Diamagnetism and the Landau bound combined

(a) A particle in the plane has H = Π² + V, where Π = p − A and ħ = 2m = 1. The field curl A is B = r²/2 + 2, and V = r⁴/2 + 2r². Enclose its lowest energy E₀ over all angular momenta.
(b) As in (a), with B = r²/2 + 4.

Bounds are rounded outwards (lower ones down, upper ones up). Gaps and percentages come from the rounded numbers as printed.

(a) As [Π₁, Π₂] = iB, Π² − B is a square. By the diamagnetic inequality also Π² ≥ div W − W² for any radial field W, with div W = W′ + W/r. Mixing them in shares θ and 1 − θ gives H ≥ U = V + θB + (1 − θ)(div W − W²).

θ = 1 has U = r⁴/2 + 5r²/2 + 2, and so E₀ ≥ 2.

θ = 0 with W = r²/10 + 8r/5 has
  U = r⁴/2 + 2r² + (−r⁴/100 − 8r³/25 − 64r²/25 + 3r/10 + 16/5) = 49r⁴/100 − 8r³/25 − 14r²/25 + 3r/10 + 16/5
  U − 77/25 = r(r − 1)²(49r/100 + 33/50) + (27/100)(r − 2/3)² ≥ 0
so E₀ ≥ 77/25 = 3.08.

θ = 1/3 with W = 2r has
  U = r⁴/2 + 2r² + (1/3)(r²/2 + 2) + (2/3)(4 − 4r²) = r⁴/2 − r²/2 + 10/3
  U − 77/24 = r⁴/2 − r²/2 + 1/8 = (1/2)(r² − 1/2)² ≥ 0
so E₀ ≥ 77/24 > 3.208.

Upper bound. Take A azimuthal, of size r³/8 + r. Radial states see the potential r⁶/64 + 3r⁴/4 + 3r². The state ψ = e^(−ar²/2) has ⟨rⁿ⁺²⟩/⟨rⁿ⟩ = (n + 2)/(2a), and kinetic energy a. So ⟨H⟩ = a + 3/(32a³) + 3/(2a²) + 3/a, which has a minimum near a = 2.12, and a = 2 gives E₀ ≤ 2 + 3/256 + 3/8 + 3/2 = 995/256 < 3.887.

So 3.208 ≤ E₀ ≤ 3.887, a gap of 25% of ⟨Π²⟩ (2.70). Numerically (uncertified) E₀ ≈ 3.8720. On the same scale the lower bounds 2.000, 3.080 and 3.208 miss it by 69%, 29% and 25%, and the upper by 0.56%.

(b) θ = 1 has U = r⁴/2 + 5r²/2 + 4, and so E₀ ≥ 4.

θ = 0 with W = 3r/2 has
  U = r⁴/2 + 2r² + (3 − 9r²/4) = r⁴/2 − r²/4 + 3
  U − 95/32 = r⁴/2 − r²/4 + 1/32 = (1/2)(r² − 1/4)² ≥ 0
so E₀ ≥ 95/32 > 2.968.

θ = 9/10 with W = r²/2 + 5r has
  U = r⁴/2 + 2r² + (9/10)(r²/2 + 4) + (1/10)(−r⁴/4 − 5r³ − 25r² + 3r/2 + 10) = 19r⁴/40 − r³/2 − r²/20 + 3r/20 + 23/5
  U − 23/5 = 19r⁴/40 − r³/2 − r²/20 + 3r/20 = (19/40)r²(r − 2/3)² + (2/15)r(r − 1)² + r²/180 + r/60 ≥ 0
so E₀ ≥ 23/5 = 4.6.

Upper bound. Take A azimuthal, of size r³/8 + 2r. Radial states see the potential r⁶/64 + r⁴ + 6r². The state ψ = e^(−ar²/2) has ⟨rⁿ⁺²⟩/⟨rⁿ⟩ = (n + 2)/(2a), and kinetic energy a. So ⟨H⟩ = a + 3/(32a³) + 2/a² + 6/a, which has a minimum near a = 2.74, and a = 8/3 gives E₀ ≤ 8/3 + 81/16384 + 9/32 + 9/4 < 5.203.

So 4.600 ≤ E₀ ≤ 5.203, a gap of 14% of ⟨Π²⟩ (4.33). Numerically (uncertified) E₀ ≈ 5.1975. On the same scale the lower bounds 4.000, 2.968 and 4.600 miss it by 28%, 51% and 14%, and the upper by 0.13%.